Three qubits on a chain with ZZ coupling, and one mode with transverse coupling

With Pauli matrices X, Y, Z and an untruncated oscillator a, in units of a's quantum,
H = Z₁ + Z₂ + Z₃ + Z₁Z₂ + Z₂Z₃ + a†a + (X₁ − X₃)(a + a†).
Bound the ground energy E from below, by sums of squares and by constraints on the ground state's moments.

Bounds are rounded outwards (lower ones down, upper ones up). Gaps and percentages come from the printed numbers.

H is real and commutes with Z₂, Z₁Z₃(−1)^(a†a) and the relabelling (3 → 1, 1 → 3, a → −a). A Ritz state with up to 25 quanta gives E ≤ −4.99999999, which is S ≈ 2.00 below the uncoupled level at −3.000. Dropping the square A†A with A = X₁ − X₃ + a leaves −2 + Z₁ + Z₂ + Z₃ + Z₁Z₂ + Z₂Z₃ + 2X₁X₃, so E ≥ −5.4722, a gap of 0.24 S.

Any other squares A†A may be dropped too, if what remains acts on the qubits alone. Letting A combine a, a† and qubit operators of the same symmetry gives −5.0094, closing 98% of that gap. Further terms in A, the best pair first, with the runners-up in brackets:
X₁Z₂X₃a and X₁Z₂X₃a†: −5.00000001, 99.999996% closed (in their place, the pair with X₁X₃a would reach about −5.00000001 and that with Z₂a −5.00000001).

Pruned and rounded, such a certificate is H = R + Σ Qᵢⱼvᵢ†vⱼ, with Q positive semidefinite and given by its lower triangle:
v = (X₁ − X₃, i(Y₁ − Y₃), X₁Z₂ − Z₂X₃, i(Y₁Z₂ − Z₂Y₃), a, a†),
Q = [1.029; −0.118, 0.1; 0.026, −0.049, 0.027; −0.118, 0.099, −0.049, 0.1; 0.97, −0.034, −0.018, −0.034, 0.987; 0.03, −0.034, 0.018, −0.034, 0, 0.013].
Expanding reproduces H's terms with oscillators, here up to adjoints and relabelling:
X₁a: 0.97 + 0.03 = 1
a†a: 0.987 + 0.013 = 1
iY₁a: 0.034 − 0.034 = 0
X₁Z₂a: −0.018 + 0.018 = 0
iY₁Z₂a: 0.034 − 0.034 = 0
What remains is R = −2.525 + 0.666(Z₁ + Z₃) + 0.5Z₂ + 0.666(Z₁Z₂ + Z₂Z₃) + 2.112X₁X₃ + 0.4Y₁Y₃ + 0.104X₁Z₂X₃ + 0.396Y₁Z₂Y₃, whose lowest eigenvalue gives E ≥ −5.044. This short version closes 91% of the first gap.

Allowing every A that is linear in the oscillator is the same as minimizing ⟨H⟩ over moments of degree 2 with all ⟨A†A⟩ ≥ 0, and gives −5.00000001. An eigenstate also has ⟨[H, O]⟩ = 0.
A ground state has ⟨O†[H, O]⟩ ≥ 0 as well, since O cannot lower its energy. One case limits the fourth moment:
O = a²: ⟨2(X₁a†²a − X₃a†²a) + 2a†²a²⟩ ≤ 0.

With O running over the products whose commutator fits the degree, and ⟨Oᵢ†[H, Oⱼ]⟩ a positive matrix, these constraints leave the bound at −5.00000001, a gap of 1.0e-8 S, both at degree 2 (39 moments, 70 ms) and at degree 4 (89 moments, 0.4 s). The solver's residuals are bounded with the ground state's ‖aᵏψ‖ ≤ 2ᵏ, which follows from taking those powers for O. Maximizing ⟨H⟩ under all the constraints gives E ≤ −4.9999988 with no trial state.

With ⟨H⟩ held below the Ritz bound, the squares and commutators of degree 4, with the limits on fourth moments, enclose these moments of the equal mixture of ground states:
moment | optimum with squares of degree 2 (uncertified) | proved
⟨Z₁⟩ | within 1e-4 of 0 | [−0.0001, 0.0001]
⟨Z₂⟩ | −1.000 | [−1.0000, −0.9999]
⟨Z₁Z₂⟩ | within 1e-4 of 0 | [−0.0001, 0.0001]
⟨X₁a⟩ | −2.000 | [−2.0001, −1.9999]
⟨a²⟩ | 4.000 | [3.9999, 4.0001]
⟨a†a⟩ | 4.000 | [3.9999, 4.0001]